An image state outside a metal in a pressing field and a parallel magnetic field

The image charge is 1, and its plane lies β = 3 behind the wall, so v = 0.25/(z + 3). In atomic units H = −½ d²/dz² + V on the continuum z > 0, with a hard wall at 0 and V = −v + 0.001z + 0.00005z², for B = 0.01 and an orbit centred on the wall. Enclose E, the lowest level.

Bounds are rounded outwards (lower ones down, upper ones up), and coefficients so as to lower each tangent and raise the parabola. Gaps and percentages come from the printed numbers.

Near 0, v ≈ 1/12 − (1/36)z, and far out v ≈ 0.25/z − 0.75/z². Since V ≥ −0.25/z, the Coulomb level with no nodes, n = 1, gives E ≥ −0.25²/(2·1²) = −1/32. V is convex in 1/z, so it lies above its tangent at z = 6, 0.00814 − 0.1688/z. Hence E ≥ 0.00814 − 0.1688²/(2·1²) ≥ −0.00611. V is concave in z², so it lies below the parabola −0.02524 + 0.0002162z² that touches at z = 8.6. Its frequency is ω = √0.0004324, so E ≤ −0.02524 + 1.5ω ≤ 0.00596.

The positive function ψ = z (z + 20)^(9.6) exp(−0.524z) has
  Hψ/ψ = V − 0.137288 + 0.044/z + 5.5104/(z + 20) − 41.28/(z + 20)².
Interval arithmetic shows that this exceeds 0.0005 everywhere, so by Barta's theorem E does too.
Some values, each from the unrounded v:
z | z·v | V | tangent | parabola | Hψ/ψ
0.2 | 0.0156 | −0.0779 | −0.836 | −0.0252 | 0.176
0.8 | 0.0526 | −0.0650 | −0.203 | −0.0251 | 0.0223
2 | 0.100 | −0.0478 | −0.0763 | −0.0244 | 0.00210
4 | 0.143 | −0.0309 | −0.0341 | −0.0218 | 7.31e-4
6 | 0.167 | −0.0200 | −0.0200 | −0.0175 | 9.41e-4
8 | 0.182 | −0.0115 | −0.0130 | −0.0114 | 8.32e-4
10 | 0.192 | −0.00423 | −0.00874 | −0.00362 | 6.95e-4
20 | 0.217 | 0.0291 | −3.00e-4 | 0.0612 | 0.00600
40 | 0.233 | 0.114 | 0.00392 | 0.321 | 0.0584

Temple's E ≥ ⟨H⟩ − variance/(ρ − ⟨H⟩) needs a floor ρ under all but one level. The tangent at z = 10, with n = 2, gives 0.03056 − 0.348²/(2·2²) ≥ 0.01542. Counting nodes in a staircase below V gives ρ = 0.0325. The trial φ = z (1 + 0.26z)exp(−0.26z) has Hφ = z (0.1014 − 0.008788z)exp(−0.26z) + Vφ, so ⟨H⟩ ≈ 0.014486 − 0.025482 + 0.008242 + 0.004279 = 0.001525, the first term being kinetic, with variance 1.94e-5. Subtracting 1.94e-5/0.0310 gives E ≥ 0.00089.

Lehmann's and Ritz's bounds from z (1 + αz)exp(−αz), with a geometric sequence of α chosen afresh in each row. The moments (uncertified) are Ritz's, and the variance is that of the mixture with the highest Temple bound. Gaps are relative to the last ⟨v⟩.
functions | first α | ratio | ⟨z⟩ | ⟨v⟩ | variance | lower | upper | gap/⟨v⟩ | seconds, given the α
1 | 0.26 | – | 8.24 | 0.0255 | 1.9e-5 | 0.00089 | 0.00153 | 0.024 | 0.01
2 | 0.33 | 1.2 | 7.69 | 0.0263 | 7.1e-6 | 0.00101 | 0.00120 | 0.0073 | 0.01
3 | 0.24 | 1.2 | 7.72 | 0.0262 | 2.0e-6 | 0.001107 | 0.001154 | 0.0018 | 0.02
5 | 0.2 | 1.2 | 7.73 | 0.0261 | 4.8e-7 | 0.0011414 | 0.0011438 | 9.2e-5 | 0.03
8 | 0.2 | 1.2 | 7.73 | 0.0262 | 6.1e-9 | 0.00114284 | 0.00114302 | 6.9e-6 | 0.04
12 | 0.2 | 1.2 | 7.73 | 0.0262 | 2.2e-10 | 0.0011429947 | 0.0011430005 | 2.2e-7 | 0.05

So 0.0011429947 ≤ E ≤ 0.0011430005. Half of the variance comes from z < 19 with one function, and from z < 32 with 12. Relative to ⟨v⟩, the earlier lower bounds fall short of the best upper one by 124% (Coulomb), 28% (tangent) and 2.5% (Barta).

Some low levels:
level | tangent | parabola | lower | upper
1 | −0.00611 | 0.00596 | 0.001142 | 0.001144
2 | 0.01542 | 0.03953 | 0.033240 | 0.033242
3 | 0.03204 | 0.06689 | 0.060112 | 0.060135
No close enclosure was found for one more case.